Ground-state phase diagram of the lattice gas on the sodalite net

The infinite sodalite net has sites (2,1,0), (1,2,0), (2,0,1), (0,2,1), (1,0,2), (0,1,2), repeated with periods (2,2,2), (2,−2,2) and (−2,2,2), with metric R² = x² + y² + z². Each site has an occupation n = 0 or 1, and H = Σ V nᵢnⱼ + Σ W nᵢnⱼnₖ − Σ μ nᵢ, counting each pair once, with couplings labelled by symmetry class. W acts on every image of the right triangle (2,−1,0), (2,1,0), (2,0,1) (2 per site).

class | R² | example | pairs per site
1 | 2 | (2,1,0) to (1,2,0) | 2
2 | 4 | (2,−1,0) to (2,1,0) | 1

Bound the ground-state energy per site, E₀, for all real V₁, V₂, W and μ.

With spatial averages θ = ⟨n⟩, P = ⟨nᵢnⱼ⟩ and T = ⟨nᵢnⱼnₖ⟩, the energy per site is E = −μθ + 2V₁P₁ + V₂P₂ + 2WT. An inequality that holds in every state of a small cluster can be averaged over all the cluster's symmetry images. That makes it a linear constraint on these moments in any configuration, periodic or not. Below, a, b, c, … are the values on a cluster's sites, in order, and brackets give the classes of their pairs.

On the right triangle a (2,−1,0), b (2,1,0), c (2,0,1) [ab in class 2; abc in T], L₁ = ⟨ab(1−c)⟩ = P₂ − T ≥ 0.
On the right triangle a (2,−1,0), b (2,1,0), c (2,0,1) [ac, bc in class 1; abc in T], ⟨ac(1−b) + bc(1−a)⟩ = 2P₁ − 2T, so L₂ = P₁ − T ≥ 0.
On the sites of L₂, L₃ = ⟨c(1−a)(1−b)⟩ = θ − 2P₁ + T ≥ 0.
On (2,−1,0), (2,1,0), (2,0,1) [ac, bc in class 1; ab in 2; abc in T], ⟨a(1−b)(1−c) + b(1−a)(1−c)⟩ = 2θ − 2P₁ − 2P₂ + 2T, so L₄ = θ − P₁ − P₂ + T ≥ 0.
On the sites of L₄, L₅ = ⟨(1−a)(1−b)(1−c)⟩ = 1 − 3θ + 2P₁ + P₂ − T ≥ 0.
On the square a (2,0,−1), b (2,−1,0), c (2,1,0), d (2,0,1), add these lines, whose means follow the arrows:
  a + b + c + d → 4θ
  −2(ab + ac + bd + cd) → −8P₁
  −2(ad + bc) → −4P₂
  3(abc + abd + acd + bcd) → 12T
Over 2⁴ states the least sum is 0, so L₆ = θ − 2P₁ − P₂ + 3T ≥ 0.
On the sites of L₆, add:
  −4(a + b + c + d) → −16θ
  4(ab + ac + bd + cd) → 16P₁
  4(ad + bc) → 8P₂
  −3(abc + abd + acd + bcd) → −12T
Over 2⁴ states the least sum is −4, so L₇ = 1 − 4θ + 4P₁ + 2P₂ − 3T ≥ 0.

These, with the obvious T ≥ 0, enclose a polytope with 6 vertices. As E is linear, its least value at a vertex bounds E₀ from below.

vertex | k with Lₖ = 0 | θ | P₁ | P₂ | T | E
I | 1, 2, 3, 4, 5, 7 | 1 | 1 | 1 | 1 | 2V₁ + V₂ + 2W − μ
II | 1, 3, 5, 6, 7 | 1/2 | 1/4 | 0 | 0 | (V₁ − μ)/2
III | 1, 2, 3, 4, 6 | 0 | 0 | 0 | 0 | 0
IV | 3, 4, 5, 6 | 3/4 | 1/2 | 1/2 | 1/4 | (4V₁ + 2V₂ + 2W − 3μ)/4
V | 2, 4, 5, 6, 7 | 1/2 | 0 | 1/2 | 0 | (V₂ − μ)/2
VI | 1, 2, 7 | 1/4 | 0 | 0 | 0 | −μ/4

Periodic structures realize these:
I: the full lattice.
II: particles only at (1,2,0), (0,2,1), (0,1,2), with periods (2,2,2), (2,−2,2), (−2,2,2) (6-site cell, space group R32).
III: the empty lattice.
IV: vacancies only at (1,2,0), (2,0,1), (0,1,2), with periods (4,0,0), (0,4,0), (0,0,4) (12-site cell, space group R32).
V: particles only at (1,2,0), (3,2,0), (2,0,1), (0,1,2), (0,3,2), (2,0,3), with periods (4,0,0), (0,4,0), (0,0,4) (12-site cell, space group Pm-3n).
VI: particles only at (1,2,0), (2,0,1), (0,3,2), with periods (4,0,0), (0,4,0), (0,0,4) (12-site cell, space group R32).

As all 6 are realized, the bound is always exact. A realized vertex is a ground state wherever no adjacent vertex (in brackets) is lower, for example:
IV: 4V₁ + 2V₂ + 6W ≥ μ (I), μ ≥ 2V₁ + 2V₂ + 2W (II), 3μ ≥ 4V₁ + 2V₂ + 2W (III), μ ≥ 4V₁ + 2W (V).
V: 4V₁ + V₂ + 4W ≥ μ (I), V₁ ≥ V₂ (II), μ ≥ V₂ (III), 4V₁ + 2W ≥ μ (IV), μ ≥ 2V₂ (VI).
VI: 8V₁ + 4V₂ + 8W ≥ 3μ (I), 2V₁ ≥ μ (II), μ ≥ 0 (III), 2V₂ ≥ μ (V).

The last table starts from the box in which each moment has its own range, and admits the Lₖ by cluster size. It counts the region's vertices and those that a structure realizes. The searches whose results were kept took 0.04 s, with candidate clusters and inequalities already listed.

inequalities | vertices | realized | relative volume
none | 16 | 2 | 384
up to 3 sites | 6 | 4 | 1.33
up to 4 sites | 6 | 6 | 1.00